Building a superpotential for a sum of two powers in two dimensions, one function at a time

In the continuum in two dimensions, H = −∇² + V(r) (ħ = 1, mass ½), with V(r) = r + 0.2√r. Bound the lowest level E with m = 0 and with |m| = 2 by factorizing H. Errors are relative to the kinetic energy.

Bounds are rounded outwards (lower ones down, upper ones up). Errors come from the printed numbers, unless stated otherwise.

For m = 0 and any φ(r), let A = d/dr − 1/(2r) + φ. On reduced radial functions H = A†A + L, where L = V + φ′ + φ/r − φ², so E ≥ inf L (Barta), as A†A ≥ 0. If the solution of Au = 0 has a finite norm and energy, it gives the upper bound ⟨L⟩. Maximizing inf L is a convex problem. Of 33 candidate terms, each step adds the one that does best and can be rounded and proved in interval arithmetic, with near ties going to the shorter formula. A few of the others, picked by rank, are compared with it, using unrounded and uncertified optima. The tables give each step's bounds, L at a few radii, and the time to round and prove the lower bound. Errors are measured from the middle of the node count's interval.

1. Alone, r e^(−0.2r) leaves an error of 26%. Using √r instead would make it 1.2 times as large, and using r/(4 + r²) instead would make it 1.2 times as large. With φ = 0.89r e^(−0.2r), L = 0.2√r + r + 1.78e^(−0.2r) − 0.178r e^(−0.2r) − 0.7921r²e^(−0.4r) ≥ 1.78, tightest at r = 0.
2. Adding √r removes 89% of the error. That gain would be 99.8% as large with r/√(0.04 + r²), 96% with e^(−0.5r) and under 1% with 1/r. With φ = 0.7r e^(−0.2r) + 0.113√r, L = 0.1695/√r + 0.2√r + 0.987231r + 1.4e^(−0.2r) − 0.14r e^(−0.2r) − 0.1582r^(3/2) e^(−0.2r) − 0.49r²e^(−0.4r) ≥ 1.925, tightest at r ≈ 0.41 and 1.4. Here u = √r exp(−113r^(3/2)/1500 + 17.5e^(−0.2r) + 3.5r e^(−0.2r)).
3. Adding r/√(4 + r²) removes 35% of the error. That gain would be 73% as large with r e^(−0.25r²), under 1% with 1/r and under 1% with 1/√r. With φ = 1.1r e^(−0.2r) + 0.09√r − 0.672r/√(4 + r²), L = 0.135/√r + 0.2√r + 0.9919r + 2.2e^(−0.2r) − 0.22r e^(−0.2r) − 0.198r^(3/2) e^(−0.2r) − 1.344/√(4 + r²) + 0.12096r^(3/2)/√(4 + r²) − 1.21r²e^(−0.4r) + 1.4784r²e^(−0.2r)/√(4 + r²) − 0.451584r²/(4 + r²) + 0.672r²/(4 + r²)^(3/2) ≥ 1.931, tightest at r ≈ 0.50 and 1.9.
4. Adding r e^(−0.04r²) removes 66% of the error. That gain would be 85% as large with r/(25 + r²). With φ = 1.7r e^(−0.2r) + 0.01√r − 1.17r/√(4 + r²) − 0.198r e^(−0.04r²), φ′ = 0.34(5 − r)e^(−0.2r) + 0.005/√r − 4.68/(4 + r²)^(3/2) + 0.00792(2r² − 25)e^(−0.04r²) and L ≥ 1.9384, tightest at r ≈ 0.76.
5. Adding r/√(25 + r²) removes 83% of the error. That gain would be 99.8% as large with r e^(−0.5r). With φ = 1.47r e^(−0.2r) + 0.026√r − 0.731r/√(4 + r²) − 0.438r e^(−0.04r²) + 1.065r/√(25 + r²), φ′ = 0.294(5 − r)e^(−0.2r) + 0.013/√r − 2.924/(4 + r²)^(3/2) + 0.01752(2r² − 25)e^(−0.04r²) + 26.625/(25 + r²)^(3/2) and L ≥ 1.94161, tightest at r ≈ 0.25 and 0.97.

A validated node count gives 1.942250264 < E < 1.942250265, with a kinetic energy near 0.613.
step | lower | error | upper | error | L(0.09) | L(0.49) | L(1) | L(1.8) | L(3) | time
1 | 1.78 | 26% | u ∉ L² | – | 1.876 | 2.008 | 1.981 | 1.837 | 1.883 | 7 ms
2 | 1.925 | 2.8% | 1.9434 | 0.19% | 2.068 | 1.927 | 1.930 | 1.933 | 2.164 | 20 ms
3 | 1.931 | 1.8% | 1.94255 | 0.049% | 2.062 | 1.932 | 1.939 | 1.932 | 2.044 | 40 ms
4 | 1.9384 | 0.63% | not found | – | 1.9390 | 1.9400 | 1.9394 | 1.9389 | 2.0199 | 90 ms
5 | 1.94161 | 0.10% | 1.94225048 | 0.000035% | 1.9553 | 1.94239 | 1.94162 | 1.94183 | 1.94415 | 0.2 s

Refitting without one term multiplies the final unrounded error by 23 (r e^(−0.2r)), 12 (√r), 11 (r/√(4 + r²)), 10 (r e^(−0.04r²)) and 5.9 (r/√(25 + r²)). At step 5 the dual optimum (uncertified), the lowest-energy distribution that these terms can't rule out, puts probabilities 0.164, 0.599, 0.234 and 0.003 at r ≈ 0.248, 0.970, 2.09 and 4.30. Its ⟨r⟩ ≈ 1.12 and ⟨V⟩ ≈ 1.33 compare with the true 1.13 and 1.33.

For |m| = 2, L = V + φ′ + 5φ/r − φ².

1. Alone, r e^(−0.2r) leaves an error of 8.3%. Using √r instead would make it about the same, and using √(0.5 + r) instead would make it 1.4 times as large. With φ = 0.73r e^(−0.2r), L = 0.2√r + r + 4.38e^(−0.2r) − 0.146r e^(−0.2r) − 0.5329r²e^(−0.4r) ≥ 4.02, tightest at r ≈ 2.5.
2. Adding r/√(4 + r²) removes 59% of the error. That gain would be 73% as large with r e^(−0.25r²). With φ = 1.8r e^(−0.2r) − 2.06r/√(4 + r²), L = 0.2√r + r + 10.8e^(−0.2r) − 0.36r e^(−0.2r) − 12.36/√(4 + r²) − 3.24r²e^(−0.4r) + 7.416r²e^(−0.2r)/√(4 + r²) − 4.2436r²/(4 + r²) + 2.06r²/(4 + r²)^(3/2) ≥ 4.085, tightest at r ≈ 2.9.
3. Adding r e^(−0.04r²) removes 76% of the error. That gain would be 58% as large with √r. With φ = 3.1r e^(−0.2r) − 2.9r/√(4 + r²) − 0.6625r e^(−0.04r²), φ′ = 0.62(5 − r)e^(−0.2r) − 11.6/(4 + r²)^(3/2) + 0.0265(2r² − 25)e^(−0.04r²) and L ≥ 4.12, tightest at r ≈ 1.9 and 3.5.

A validated node count gives 4.1309 < E < 4.1310, with a kinetic energy near 1.33.
step | lower | error | upper | error | L(0.8) | L(1.7) | L(2.4) | L(3.3) | L(5) | time
1 | 4.02 | 8.3% | u ∉ L² | – | 4.36 | 4.12 | 4.03 | 4.13 | 4.99 | 9 ms
2 | 4.085 | 3.5% | u ∉ L² | – | 4.117 | 4.121 | 4.101 | 4.107 | 4.838 | 40 ms
3 | 4.12 | 0.82% | u ∉ L² | – | 4.403 | 4.123 | 4.123 | 4.121 | 4.200 | 50 ms

At step 3 the dual optimum (uncertified), the lowest-energy distribution that these terms can't rule out, puts probabilities 0.58 and 0.42 at r ≈ 1.9 and 3.3. Its ⟨r⟩ ≈ 2.49 and ⟨V⟩ ≈ 2.80 compare with the true 2.49 and 2.81.